The best order of 9 unequal line charges in a linear harmonic trap

9 classical particles move on the x axis: 8 of kind A (charge q = 4, trap energy 0.5x²) and 1 of kind B (charge q = 9, trap energy 0.5x²). A pair at distance r adds −qq′ ln r. Find the order in the ground state, and enclose its energy E₀.

Bounds, including the cost of other orders, are rounded outwards (lower ones down, upper ones up), and the closest rival's energy down and its slack up. Percentages come from the printed bounds.

Clusters first. Write each trap energy as kx²/2. The k total 9, so Lagrange's identity bounds the trap energy below by Σ_pairs kk′r²/18, and each pair can be minimized alone.
pair | number | energy | best r | minimum
AA | 28 | (1/18)r² − 16 ln r | 12 | −31.7585
AB | 8 | (1/18)r² − 36 ln r | 18 | −86.0534
So E₀ ≥ −1577.67. The sum of a triple's three such pair energies has the minimum (certified as below) AAA −89.7303 (×56), AAB −198.3201 (×28). Each pair lies in 7 triples, and dividing the total by 7 gives E₀ ≥ −1511.13. The 126 clusters of 4, divided by 21, give −1469.97. The 126 clusters of 5, divided by 35, give −1441.43.

In a fixed order each pair energy is convex in x′ − x, so it lies above its tangent at trial positions, a constant force qq′/r. The particles then decouple. With G the net force on one from the others, minimizing kx²/2 − Gx gives E ≥ E_trial − Σ (kx − G)²/(2k) for that whole order. Take AAAAAAAAB at −13.3, −9.7, −6.5, −3.5, −0.6, 2.3, 5.3, 8.7, 17.3. For each later particle, a row gives the distance, the pair energy and the force on that particle.
A₁ | 3.6, −20.4949, 4.4444 | 6.8, −30.6708, 2.3529 | 9.8, −36.5181, 1.6327 | 12.7, −40.6656, 1.2598 | 15.6, −43.9563, 1.0256 | 18.6, −46.7706, 0.8602 | 22, −49.4567, 0.7273 | 30.6, −123.156, 1.1765
A₂ | 3.2, −18.6104, 5 | 6.2, −29.1928, 2.5806 | 9.1, −35.3324, 1.7582 | 12, −39.7585, 1.3333 | 15, −43.3288, 1.0667 | 18.4, −46.5976, 0.8696 | 27, −118.6501, 1.3333
A₃ | 3, −17.5778, 5.3333 | 5.9, −28.3992, 2.7119 | 8.8, −34.796, 1.8182 | 11.8, −39.4896, 1.3559 | 15.2, −43.5407, 1.0526 | 23.8, −114.1087, 1.5126
A₄ | 2.9, −17.0354, 5.5172 | 5.8, −28.1257, 2.7586 | 8.8, −34.796, 1.8182 | 12.2, −40.023, 1.3115 | 20.8, −109.2583, 1.7308
A₅ | 2.9, −17.0354, 5.5172 | 5.9, −28.3992, 2.7119 | 9.3, −35.6802, 1.7204 | 17.9, −103.8528, 2.0112
A₆ | 3, −17.5778, 5.3333 | 6.4, −29.7008, 2.5 | 15, −97.4898, 2.4
A₇ | 3.4, −19.5804, 4.7059 | 12, −89.4566, 3
A₈ | 8.6, −77.4634, 4.186
particle | G | kx | slack
A₁ | −13.4794 | −13.3 | 0.016
A₂ | −9.4973 | −9.7 | 0.021
A₃ | −6.4316 | −6.5 | 0.0023
A₄ | −3.5897 | −3.5 | 0.0040
A₅ | −0.7136 | −0.6 | 0.0065
A₆ | 2.2196 | 2.3 | 0.0032
A₇ | 5.4403 | 5.3 | 0.0098
A₈ | 8.7013 | 8.7 | 8.5×10⁻⁷
B₉ | 17.3504 | 17.3 | 0.0013
The rows' pair energies sum to −391.689 − 331.4706 − 277.912 − 229.2384 − 184.9676 − 144.7684 − 109.037 − 77.4634, and the trap adds 367.1000. The minimum for AAAAAAAAB is therefore in [−1379.511, −1379.446].

trial for AAAAAAAAB | lower | upper | gap/(Σ_pairs qq′)
equal spacing 3.8 from −15.2, matched to the equilibrium | −1489 | −1340 | 20%
equilibrium rounded to 0.1 | −1379.511 | −1379.446 | 0.0088%
equilibrium rounded to 0.01 | −1379.4605 | −1379.4592 | 0.00018%
equilibrium rounded to 0.001 | −1379.459507 | −1379.459490 | 2.3×10⁻⁶%
Here Σ_pairs qq′ = 736. Measured from the final upper bound, the cluster bounds leave 27%, 18%, 12% and 8.4%.

The closest rival, AAAAAAABA, taken at −13.5, −9.8, −6.6, −3.7, −0.8, 2.2, 5.3, 11.4, 15.4, has the unbalanced forces 0.095, −0.002, −0.247, 0.244, 0.219, −0.271, 0.031, −0.106, 0.137, so it can't go below its energy less its slack, −1319.941 − 0.141 = −1320.082. Certifying all 5 orders (up to reflection) at their equilibria, in interval arithmetic, took 0.02 s.
rank | order | spacings | E, at least
1 | AAAAAAAAB | 3.68, 3.18, 2.97, 2.89, 2.91, 3.04, 3.39, 8.62 | −1379.459494
2 | AAAAAAABA | 3.67, 3.17, 2.97, 2.90, 2.93, 3.13, 6.09, 4.04 | −1319.97
3 | AAAAAABAA | 3.66, 3.16, 2.96, 2.90, 2.99, 5.09, 3.92, 3.49 | −1286.88
4 | AAAAABAAA | 3.64, 3.15, 2.96, 2.93, 4.54, 4.00, 3.10, 3.58 | −1269.13
5 | AAAABAAAA | 3.62, 3.13, 2.96, 4.20, 4.20, 2.96, 3.13, 3.62 | −1263.48
The first equilibrium's energy is at most −1379.459493. So −1379.459494 ≤ E₀ ≤ −1379.459493, and the ground state is AAAAAAAAB. Any inequivalent order costs at least 59 more, about 8.0% of Σ_pairs qq′.